Density-matrix conditions for a seven-site cluster with 11 bonds in the attractive Hubbard model

The seven sites have one orbital each, and the 11 bonds are 1–2–…–7, 1–3, 1–7, 3–5, 3–6 and 3–7. The Hamiltonian is H = −Σ tᵢⱼhᵢⱼ + U Σ nᵢ↑nᵢ↓, where hᵢⱼ = Σσ (c†ᵢσ cⱼσ + h.c.) hops along a bond. The hopping tᵢⱼ is 0.5 on 2–3 and 3–4, and 1 on the other bonds, with U = −4.

We bound E₀, the lowest energy of this finite lattice model with eight electrons and any spin, by minimizing ⟨H⟩ under conditions that every two-electron density matrix obeys. The dual solutions are verified in interval arithmetic.

Bounds are rounded outwards (lower ones down, upper ones up). Gaps, gains and their percentages come from the printed numbers.

The one-electron levels are −3.199, −1.247, −0.451, 0.445, 1.171, 1.479 and 1.802, so eight free electrons close a shell below a gap of 0.726. The best determinant found gives E₀ ≤ −19.595 and a Lanczos vector of spin 0 over 1225 determinants gives E₀ ≤ −20.485, a correlation energy of 0.890.

Averaged over spin rotations and the symmetry (1↔5, 2↔4, 6↔7), the one- and two-electron density matrices have 353 distinct entries, which fix ⟨H⟩ and are tied by ⟨Σnᵢ⟩ = 8 and ⟨c†c(Σnᵢ − 8)⟩ = 0. Condition D asks for ⟨A†A⟩ ≥ 0 for every combination A of products cc, which gives blocks of 28 singlet and 21 triplet pairs. Alone, it lets all 28 electron pairs take the ground state of two electrons with the one-body terms divided by 7. That energy is at least −4.0745 for a singlet and −0.6353 for a triplet, so E₀ ≥ 28×(−4.0745) = −114.0860. This puts 3.99 electrons in one orbital.

Q does the same for c†c†, and G for c†c less a constant, with 49 charge and 49 spin operators. T1 and T2 ask for ⟨A†A + AA†⟩ ≥ 0 with A made of ccc or of c†cc, in which three-electron terms cancel; T2 has 343 spin-½ and 147 spin-3/2 operators. Symmetry splits the blocks further.

conditions | largest block | seconds | E₀ ≥ | gap/correlation energy
DQ | 16 | 0.2 | −65.295 | 5035%
DG | 25 | 0.3 | −20.901 | 47%
DQG | 25 | 0.3 | −20.742 | 29%
DQG + T1 | 56 | 0.7 | −20.650 | 19%
DQG + T2 terms within a bond | 37 | 0.4 | −20.720 | 26%
DQG + T2 terms on any two sites | 67 | 0.6 | −20.615 | 15%
DQG + T1 + T2 | 172 | 5.4 | −20.523 | 4.3%

The optima found violate the missing conditions by these lowest eigenvalues, for A with a unit vector of coefficients over distinct products of spin orbitals.

optimum | Q (singlet, triplet) | G (charge, spin) | T1 (spin ½, 3/2) | T2 (spin ½, 3/2)
D | −1.7, −1.7 | −6.8, −12 | −2.2, −2.2 | −12, −12
DQ | imposed | −2.0, −2.0 | −0.50, −0.50 | −2.0, −2.0
DG | −0.065, −0.040 | imposed | −0.079, −0.043 | −0.11, −0.082
DQG | imposed | imposed | −0.050, −0.017 | −0.068, −0.045
DQG + T1 | imposed | imposed | imposed | −0.025, −0.017

A most violated T2 operator at the DQG optimum has 0.2%, 54.3% and 45.5% of its weight on one, two and three sites. Of the 0.219 that T1 and T2 gain together, T1 alone brings 42% and T2 within bonds 10%. Taking one block out of DQG lowers its unrounded bound by 44.152 for G's spin block, 0.058 for Q's singlets, 0.029 for G's charge block, 0.012 for D's singlets and 0.004 for Q's triplets, and by under 0.001 for D's triplets. Some of the uncertified optimal moments compare with the symmetry-averaged trial state's as follows.

moment | DQ | DQG | all five | trial state
⟨n₁⟩ | 1.188 | 0.997 | 0.952 | 0.936
⟨n₂⟩ | 1.086 | 1.605 | 1.641 | 1.662
⟨n₃⟩ | 1.159 | 0.572 | 0.523 | 0.500
⟨n₆⟩ | 1.146 | 1.111 | 1.145 | 1.152
⟨n₁↑n₁↓⟩ | 2.187 | 0.394 | 0.361 | 0.351
⟨n₂↑n₂↓⟩ | 2.357 | 0.750 | 0.766 | 0.776
⟨n₃↑n₃↓⟩ | 2.214 | 0.181 | 0.140 | 0.125
⟨n₆↑n₆↓⟩ | 2.251 | 0.456 | 0.464 | 0.465
⟨h₁₂⟩ | 0.232 | 0.754 | 0.783 | 0.785
⟨h₁₃⟩ | 0.222 | 0.682 | 0.677 | 0.668
⟨h₁₇⟩ | 0.203 | 0.954 | 0.978 | 1.002
⟨h₂₃⟩ | 0.111 | 0.353 | 0.332 | 0.329
⟨h₃₆⟩ | 0.222 | 0.729 | 0.742 | 0.753
⟨S₁·S₂⟩ | −0.016 | −0.046 | −0.051 | −0.052
⟨S₁·S₃⟩ | −0.016 | −0.031 | −0.037 | −0.038
⟨S₁·S₇⟩ | −0.013 | −0.057 | −0.064 | −0.067
⟨S₂·S₃⟩ | −0.004 | −0.011 | −0.011 | −0.011
natural occupation 3 | 1.175 | 1.828 | 1.837 | 1.847
natural occupation 4 | 1.000 | 1.593 | 1.583 | 1.601
natural occupation 5 | 1.000 | 0.455 | 0.427 | 0.402
natural occupation 6 | 1.000 | 0.213 | 0.237 | 0.236

As U varies, the first three rungs give these lower bounds.

U | best determinant | trial spin | E₀ ≤ | DQ | DG | DQG | last gap/correlation energy
−4 | −19.595 | 0 | −20.485 | −65.295 | −20.901 | −20.742 | 29%
1 | −6.497 | 0 | −6.603 | −6.801 | −6.666 | −6.633 | 28%
2 | −4.173 | 0 | −4.555 | −5.129 | −4.837 | −4.683 | 34%
4 | −0.443 | 0 | −1.203 | −2.519 | −2.177 | −1.689 | 64%
8 | 4.510 | 1 | 3.874 | 1.896 | 1.602 | 2.969 | 142%
16 | 12.780 | 1 | 12.527 | 10.154 | 7.382 | 11.335 | 471%